Barta bounds for the odd (2,1) level of charges 2 and 1 in a plane at R = 4

An electron in ℝ² has H = −½Δ − 2/r_A − 1/r_B in atomic units, with A and B fixed 4 apart. With ξ = (r_A+r_B)/4 and η = (r_B−r_A)/4, the odd (2,1) state is y f(ξ)g(η), y being the coordinate across the axis, where f has 2 nodes and g has one node. We enclose its energy E without any integral.

Bounds are rounded outwards (lower ones down, upper ones up). Gaps come from the printed bounds.

For E = −(1/8)p², 2r_Ar_B(H−E) acts on fg as the sum of
X = −(ξ²−1)∂² − 3ξ∂ + p²(ξ²−1) − 12ξ and Y = −(1−η²)∂² + 3η∂ + p²(1−η²) − 4η.
X's third eigenvalue α and Y's second β grow with p and cancel at this level, so α + β ≥ 0 at some p proves E ≥ −(1/8)p². Barta's inequality, applied between the nodes, keeps them within the ranges of Xf/f and Yg/g for trial functions with the right numbers of nodes. These ratios have poles unless Xf and Yg vanish at the nodes.

From below, take p = 1.313, t = (ξ−1)/(ξ+1) in [0,1), and f = (ξ+1)^(3.07) e^(−1.313ξ)h(t). Then Xf/f has the term (2.626×4.57 − 12)ξ ≥ 0.00082, and the rest is −12.6668 − 10.9599t − [t(1−t)²h″ + (1.5 − 1.112t − 5.64t²)h′]/h. Put h = (t−0.247)(t−0.547)exp(∫v dt) with v ≈ 0.1672 + 0.0810t, which makes Xf vanish at 0.247 and 0.547. That makes the rest
−4.1025 − 0.7774t + 1.0740t² + 0.0714t³ − 0.0140t⁴ − 0.0066t⁵,
whose turning and end values are −4.1025 at t = 0, −4.2402 at 0.35 and −3.7549 at 1. Adding the ξ term's 0.00082, α ≥ −4.240.
Put g = (η−0.46)exp(∫v dη) with v = ℓ + (η−0.46)(0.2), where ℓ ≈ 0.8752 has the least degree that makes Yg vanish at 0.46. Then Yg/g = 1.7240 − 4η − 1.7240η² − (1−η²)(0.8134 + 0.3133η + 0.04η²) + 3η(0.7832 + 0.2η) − (−3.4052 − 1.7504η − 0.4η²), the last bracket coming from differentiating the factor (η−0.46). That is
4.3158 − 0.2133η + 0.0494η² + 0.3133η³ + 0.04η⁴,
whose turning and end values are 4.3052 at η = −1, 4.3996 at −0.56, 4.2593 at 0.41 and 4.5051 at 1. So β ≥ 4.259, α + β ≥ 0.019, and E ≥ −(1/8)(1.313)² ≥ −0.2155. Here and below, coefficients are shown rounded, but each step and value uses the exact ones.

From above, take p = 1.302, and f = (ξ+1)^(3.108) e^(−1.302ξ)h(t). Then Xf/f has the term (2.604×4.608 − 12)ξ ≤ −0.000768, and the rest is −12.7552 − 11.2137t − [t(1−t)²h″ + (1.5 − 0.992t − 5.716t²)h′]/h. Put h = (t−0.2527)(t−0.5516)exp(∫v dt) with v ≈ 0.2234 − 0.0433t, which makes Xf vanish at 0.2527 and 0.5516. That makes the rest
−4.4351 − 0.0084t + 0.0966t² − 0.1214t³ + 0.0231t⁴ − 0.0019t⁵,
whose turning and end values are −4.4351 at t = 0, −4.4352 at 0.05, −4.4286 at 0.57 and −4.4471 at 1. Adding the ξ term's −0.000768, α ≤ −4.429.
Put g = (η−0.456)exp(∫v dη) with v = ℓ + (η−0.456)(0.174), where ℓ ≈ 0.8636 has the least degree that makes Yg vanish at 0.456. Then Yg/g = 1.6952 − 4η − 1.6952η² − (1−η²)(0.7890 + 0.2729η + 0.0303η²) + 3η(0.7842 + 0.174η) − (−3.4396 − 1.7271η − 0.348η²)
= 4.3458 − 0.1931η − 0.0665η² + 0.2729η³ + 0.0303η⁴,
whose turning and end values are 4.2298 at η = −1, 4.3959 at −0.42, 4.2676 at 0.55 and 4.3894 at 1. So β ≤ 4.396, α + β ≤ −0.033, and E ≤ −(1/8)(1.302)² ≤ −0.2119.

At p = 1.313, α's floor −4.240 becomes −5.13 with the node 0.247 at 0.237, −7.62 with the node 0.247 at 0.257, −12.01 with the node 0.547 at 0.537 and −5.58 with the node 0.547 at 0.557. At p = 1.313, β's floor 4.259 becomes 3.65 with the node 0.46 at 0.41, 3.79 with the node 0.46 at 0.51 and 3.42 without the coefficient 0.2. Without (ξ+1)^(3.07), Xf/f would fall like −8.061ξ and give no bound.

Tuning p, the nodes and the polynomials in the two exponents, of the listed degrees in t and η, gives these bounds on E. It starts from a fit to the finite-difference results below. The slack is how far the floors lie under α and β at the true p.
degrees | lower | upper | gap/(−E) | slack under α, β | time
2, 1 | −0.222 | −0.208 | 6.6% | 0.002, 0.7 | 80 ms
2, 2 | −0.2141 | −0.2123 | 0.85% | 0.002, 0.09 | 70 ms
3, 3 | −0.212953 | −0.212872 | 0.038% | 4×10⁻⁵, 0.004 | 70 ms
3, 4 | −0.212914 | −0.212900 | 0.0066% | 4×10⁻⁵, 0.0004 | 70 ms
4, 5 | −0.2129092 | −0.2129061 | 0.0015% | 3×10⁻⁶, 7×10⁻⁵ | 80 ms
5, 7 | −0.212908212 | −0.212908187 | 1.2×10⁻⁵% | <10⁻⁶, <10⁻⁶ | 90 ms

Finite differences, uncertified, give E ≈ −0.212908 and α = −β ≈ −4.358, with f vanishing at t ≈ 0.251 and 0.550 and g vanishing at η ≈ 0.458.